The shared triton in XeHXe⁺

In XeHXe⁺, let x be the part of the nuclei's displacement that changes sign when the triton moves from one Xe to the other, and y the accompanying part that does not, in mass-weighted units of 0.414 and 0.975 √u Å. In cm⁻¹, on the whole plane,

H = −98.1 ∂²/∂x² − 17.7 ∂²/∂y² + V(x) + 288(y − x²)², V = 554.2x² − 32.4x⁴ + 6.4x⁶.

The surface (with its sixth-order term set by hand, so that it rises far out) was fitted to CCSD(T)/def2-TZVPP energies near the valley, for |x| ≤ 1.25 (rms error 6 cm⁻¹); the rounded numbers define H. With other modes frozen and an approximate barrier, its splittings can be far from the molecule's. Bound the lowest levels that are even and odd in x, E₀ and E₁, and δ = E₁ − E₀. All claims are about this model, not about experiment.

Bounds, including intermediate ones and derived ones, are rounded outwards (lower ones down, upper ones up). Percentages and values of δ come from the printed numbers.

The valley y = x² has one minimum, at the centre. At each x, the motion in y is an oscillator with ground energy √(17.7·288) ≥ 71.397. Replacing it by that number lowers H (Brattsev and Epstein's form of the Born–Oppenheimer bound). The remaining −98.1 d²/dx² + V has certified levels above 229.676 and 683.802, so E₀ and E₁ are at least 301.073 and 755.199.

The same oscillator state, f(x)exp(−a(y − x²)²/2) with a = √(288/17.7), gives Born and Huang's upper bounds. Its dependence on x adds 2·98.1·ax² ≤ 791.5x² to V, and the levels are at most 433.187 and 1154.123. Holding the Gaussian at y = 0.19 instead turns V into 10.3968 + 444.76x² + 255.6x⁴ + 6.4x⁶, and gives 322.717 and 852.786.

For a convergent lower bound, set aside 0.2 of the spring as a fixed oscillator:

288(y − x²)² = 57.6(y − 0.19)² + 230.4S² − (57.6/0.8)(x² − 0.19)², S = y − 0.19 − (x² − 0.19)/0.8.

V plus the negative term is about −10480.6 + 1111.96x² + (62 + 6.4x²)(x² − 13)². So H is two oscillators, with quanta 660.56 and 63.860, plus squares. Bazley and Fox's S² ≥ SPS, with P the projector on products of N states in x, of one parity, and L in y, and the like for the other squares, leaves a finite matrix. The upper ends are Ritz values in (N + 2) × (L + 1) states. Past 8 × 6, each row is the tightest on E₀ of three sizes tried.

N × L | E₀ | E₁ | δ | time
3 × 2 | [−5383, 325] | [−4774, 822] | [−5099, 6205] | 20 ms
4 × 3 | [−3905, 325] | [−3308, 816] | [−3633, 4721] | 30 ms
6 × 4 | [−1180, 322] | [−603, 815] | [−925, 1995] | 30 ms
8 × 6 | [320.20, 320.71] | [812.71, 813.51] | [492.0, 493.4] | 40 ms
8 × 11 | [320.5876, 320.5969] | [813.3417, 813.3465] | [492.744, 492.759] | 70 ms
8 × 19 | [320.594526, 320.594533] | [813.345284, 813.345307] | [492.750751, 492.750781] | 200 ms

This passes the adiabatic lower bound at 8 × 6. Relative to the zero-point energy 321, that bound is off by 6.1%, Born and Huang's by 35% and the fixed Gaussian's by 0.66%. For this model of XeHXe⁺ with a triton, the best bounds above give 492.750751 ≤ δ ≤ 492.750781. Differences of one-sided bounds are not bounds: the valley alone gives δ ≈ 454.126 (too low), Born and Huang's state gives δ ≈ 720.936 (too high) and the fixed Gaussian gives δ ≈ 530.069 (too high).

Gaps and ratios use the printed bounds unless stated. Intermediate decimals and uncertified values are each rounded from full precision.